LiB⁷⁺ at a bond length of 4, lowest π state: from a local energy fitted at a few configurations to a proof

An electron moves around two fixed nuclei on the z axis: A, of charge 5, at z = −2, and B, of charge 3, at z = 2. The boron nucleus is A, not B. The electron's distances are a from A and b from B. E is the lowest level with angular momentum 1 about the z axis. In atomic units, without the constant Coulomb energy between A and B,
  H = −∇²/2 + V, with V = −5/a − 3/b.
A large variational calculation gives E ≈ −3.86796 (computed), and the continuum for this symmetry starts at 0. The task is to prove a lower bound without a basis set.

The configurations are |a − b| ≤ 4 ≤ a + b. Let c = (a² + b² − 16)/(2ab), the cosine of the angle between the directions to A and B. The lowest state is unique and has no nodes beyond those that its symmetry forces, so it is χ times a function of a and b, where χ = x + iy. As ∇²χ = 0, ∇²(χf) = χΔf, where Δf = ∇²f + 2∇χ·∇f/χ. Then
  |∇a|² = 1, |∇b|² = 1, ∇a·∇b = c, Δa = 4/a, Δb = 4/b.

The local energy of φ = χ exp(−S) is
  W = Hφ/φ = V + ΔS/2 − |∇S|²/2.
For any state ψ of this form, integration by parts gives ⟨ψ|H − W|ψ⟩ = ∫|∇ψ − ψ∇φ/φ|²/2 ≥ 0, so E ≥ inf W (Barta's inequality). Here S must be finite inside the region. It may have cusps, but no kink across a surface, which would add a delta function to W. It is easy to choose the coefficients that maximize the lowest W on a sample of configurations, but that proves nothing, since the optimum tends to push W down wherever it is not sampled. So minimize W numerically to find a counterexample, a simple configuration where W is lower, add it to the sample, and optimize again. The coefficients are rounded one at a time, optimizing the rest again. Rounding can lower W a little. The final bound is a round number just below inf W, and its gap to E comes from the printed numbers. Where W can diverge, the constraint is that its leading coefficient is not negative. Limits are for ε → 0⁺.

Take S = αa + βb + γ ln(7 + a − b) + δ(a − b)⁵ + η ln(4.3 + a − b), for which
  ∂S/∂a = α + 5δ(a − b)⁴ + η/(4.3 + a − b) + γ/(7 + a − b),
  ∂S/∂b = β − 5δ(a − b)⁴ − η/(4.3 + a − b) − γ/(7 + a − b),
  ΔS = 4α/a + 20δ(a − b)⁴/a + 4β/b − 20δ(a − b)⁴/b + 40δ(a − b)³ − 40δc(a − b)³ + 4η/(a(4.3 + a − b)) − 4η/(b(4.3 + a − b)) − 2η/(4.3 + a − b)² + 2ηc/(4.3 + a − b)² + 4γ/(a(7 + a − b)) − 4γ/(b(7 + a − b)) − 2γ/(7 + a − b)² + 2γc/(7 + a − b)².
The last three terms of S were picked by scanning about 35 simple ones, with constants sized from the variational wave function. That scan already optimized S over all configurations, and proved E ≥ −3.914 with
  S = 1.206a + 1.375b + 5.9 ln(7 + a − b) − 0.00062(a − b)⁵ + 0.06 ln(4.3 + a − b).
Here the coefficients are found again from a sample, and the known optimum's gap to E sets how finely to round, and when to stop.

Begin with a sample of typical configurations, drawn at random from the variational wave function and moved to the nearest points of a coarse grid:
  a = 1.25, b = 3.75 (on the side of A): W ≈ −4.8 + 1.6α + 0.53333β + 0.18568γ − 116.67δ + 0.2716η − (0.70711α − 0.028284β + 0.16342γ + 143.63δ + 0.40855η)² − (0.70654β − 0.15701γ − 138δ − 0.39252η)²
  a = 0.35, b = 3.85 (on the side of A): W ≈ −15.0649 + 5.71429α + 0.519481β + 1.37064γ + 2704.55δ + 4.31934η − (0.707107α − 0.276808β + 0.281119γ + 738.244δ + 1.22989η)² − (0.650675β − 0.185907γ − 488.209δ − 0.813343η)²
  a = 1, b = 4 (on the side of A): W ≈ −5.75 + 2α + 0.5β + 0.32031γ + 135δ + 0.63609η − (0.70711α + 0.088388β + 0.15468γ + 250.58δ + 0.47594η)² − (0.70156β − 0.17539γ − 284.13δ − 0.53966η)²
  a = 1.5, b = 4.5 (on the side of A): W ≈ −4 + 1.3333α + 0.44444β + 0.18981γ + 80δ + 0.37694η − (0.70711α + 0.34046β + 0.091662γ + 148.49δ + 0.28204η)² − (0.61975β − 0.15494γ − 251δ − 0.47673η)²
  a = 1.25, b = 4.75 (on the side of A): W ≈ −4.6316 + 1.6α + 0.42105β + 0.31106γ + 613.79δ + 0.98026η − (0.70711α + 0.48381β + 0.063799γ + 167.54δ + 0.27912η)² − (0.51568β − 0.14734γ − 386.92δ − 0.6446η)²
  a = 1.125, b = 4.875 (on the side of A): W ≈ −5.0598 + 1.7778α + 0.41026β + 0.40405γ + 1165.9δ + 1.9025η − (0.70711α + 0.5822β + 0.038431γ + 123.5δ + 0.22709η)² − (0.40129β − 0.12348γ − 396.79δ − 0.72963η)²
  a = 1, b = 3.5 (on the side of A): W ≈ −5.8571 + 2α + 0.57143β + 0.24868γ − 156.25δ + 0.36376η − (0.70711α − 0.27779β + 0.21887γ + 192.36δ + 0.54717η)² − (0.65026β − 0.1445γ − 127δ − 0.36125η)²
  a = 0.625, b = 4.375 (on the side of A): W ≈ −8.6857 + 3.2α + 0.45714β + 0.81041γ + 2338.4δ + 3.8158η − (0.70711α + 0.45659β + 0.077082γ + 247.7δ + 0.45549η)² − (0.53993β − 0.16613γ − 533.87δ − 0.98169η)²
  a = 0.75, b = 3.75 (on the side of A): W ≈ −7.4667 + 2.6667α + 0.53333β + 0.45556γ + 192δ + 0.90467η − (0.70711α − 0.17285β + 0.21999γ + 356.38δ + 0.67689η)² − (0.68566β − 0.17141γ − 277.69δ − 0.52743η)²
  a = 0.75, b = 4.25 (on the side of A): W ≈ −7.3725 + 2.6667α + 0.47059β + 0.57943γ + 1143.3δ + 1.826η − (0.70711α + 0.29116β + 0.11884γ + 312.09δ + 0.51993η)² − (0.64438β − 0.18411γ − 483.49δ − 0.80547η)²
  a = 0.375, b = 4.125 (on the side of A): W ≈ −14.0606 + 5.33333α + 0.484848β + 1.43255γ + 4133.52δ + 6.74514η − (0.707107α + 0.264272β + 0.136257γ + 437.861δ + 0.805154η)² − (0.655866β − 0.201805γ − 648.5δ − 1.19248η)²
  a = 0.05, b = 3.95 (between A and B, on the side of A): W ≈ −100.759 + 40α + 0.506329β + 12.5318γ + 43310.4δ + 86.2342η − (0.707107α − 0.707107β + 0.456198γ + 1635.85δ + 3.53553η)²
The last six were added one at a time, because the fits to smaller samples gave huge coefficients.

Round 1. The best coefficients for the sample are about η = −1.1, δ = 0.0083, γ = −64.8, β = −13.806 and α = 16.337, and the lowest W in it is then −3.801. That is above the computed E, so W must be lower somewhere else.
A counterexample is a = 4 + ε, b = ε (at B), where
  εW → 2β − 2γ/11 − 2560δ − 20η/83 − 3.
With these coefficients that is −40, so W → −∞. Add it to the sample.

Round 2. The best coefficients for the sample are about η = 0.087, δ = −0.0006, γ = 5.3, β = 1.24 and α = 1.33, and the lowest W in it is then −3.903.
A counterexample is a = 3.9, b = 0.1 (between A and B, on the side of B), where
  W ≈ −31.282 + 0.51282α + 20β − 1.8215γ − 18122δ − 2.4363η − (0.70711α − 0.70711β + 0.13095γ + 1474.4δ + 0.17459η)².
With these coefficients that is −4.805. Add it to the sample.

Round 3. The best coefficients for the sample are about η = 0.092, δ = −0.00063, γ = 5.54, β = 1.293 and α = 1.277, and the lowest W in it is then −3.904.
A counterexample is a = 3.8, b = 0.2 (between A and B, on the side of B), where
  W ≈ −16.316 + 0.52632α + 10β − 0.91154γ − 6089.8δ − 1.2312η − (0.70711α − 0.70711β + 0.13342γ + 1187.7δ + 0.17901η)².
With these coefficients that is −4.040. Add it to the sample.

Round 4. The best coefficients for the sample are about η = 0.094, δ = −0.00064, γ = 5.61, β = 1.308 and α = 1.262, and the lowest W in it is then −3.904.
A counterexample is a = 4, b = 0.4 (on the side of B), where
  W ≈ −8.75 + 0.5α + 5β − 0.433γ − 2893δ − 0.5848η − (0.7071α + 0.03536β + 0.06337γ + 564.1δ + 0.08503η)² − (0.7062β − 0.06662γ − 593.1δ − 0.0894η)².
With these coefficients that is −3.946. Add it to the sample.

Round 5. The best coefficients for the sample are about η = 0.095, δ = −0.00065, γ = 5.7, β = 1.328 and α = 1.243, and the lowest W in it is then −3.905.
A counterexample is a = 0.5, b = 4.2 (on the side of A), where
  W ≈ −10.714 + 4α + 0.47619β + 1.0173γ + 2744.9δ + 4.3452η − (0.70711α + 0.3182β + 0.11785γ + 364.44δ + 0.64818η)² − (0.63147β − 0.19135γ − 591.73δ − 1.0524η)².
With these coefficients that is −3.916. Add it to the sample.

Round 6. The best coefficients for the sample are about η = 0.045, δ = −0.00062, γ = 5.96, β = 1.368 and α = 1.203, and the lowest W in it is then −3.906.
A counterexample is a = 1, b = 3.7 (on the side of A), where
  W ≈ −5.8108 + 2α + 0.54054β + 0.27575γ − 75.54δ + 0.45239η − (0.70711α − 0.12518β + 0.19355γ + 221.15δ + 0.52018η)² − (0.69594β − 0.16185γ − 184.93δ − 0.43496η)².
With these coefficients that is −3.917. Add it to the sample.

Round 7. The best coefficients for the sample are about η = 0.088, δ = −0.00063, γ = 5.66, β = 1.33 and α = 1.255, and the lowest W in it is then −3.910.
A counterexample is a = 4.2, b = 0.6 (on the side of B), where
  W ≈ −6.1905 + 0.47619α + 3.3333β − 0.27491γ − 1836.6δ − 0.37133η − (0.70711α + 0.2806β + 0.040237γ + 358.19δ + 0.053988η)² − (0.64905β − 0.061231γ − 545.08δ − 0.082158η)².
With these coefficients that is −3.925. Add it to the sample.

Round 8. The best coefficients for the sample are about η = 0.088, δ = −0.00064, γ = 5.7, β = 1.336 and α = 1.252, and the lowest W in it is then −3.910.
A counterexample is a = 0.66, b = 4.33 (on the side of A), where
  W ≈ −8.2686 + 3.0303α + 0.46189β + 0.73136γ + 1891.9δ + 2.9611η − (0.70711α + 0.39397β + 0.094035γ + 284.03δ + 0.49704η)² − (0.58719β − 0.17633γ − 532.61δ − 0.93204η)².
With these coefficients that is −3.915. Add it to the sample.

Round 9. The best coefficients for the sample are about η = 0.054, δ = −0.00061, γ = 5.9, β = 1.375 and α = 1.205, and the lowest W in it is then −3.911.
No configuration is much lower now. With S = 1.205a + 1.375b + 5.9 ln(7 + a − b) − 0.00061(a − b)⁵ + 0.054 ln(4.3 + a − b), the inequality W ≥ −3.915, with its denominators cleared, was verified rigorously for all configurations by Bernstein subdivision. That proves E ≥ −3.915, which leaves a gap of 0.047 to the computed E. This bound is worse than the −3.914 that the scan had already proved. Without rounding, the lowest W in the sample could reach −3.910 (computed). So no coefficients can give more than about that, and the rest of the gap needs more terms.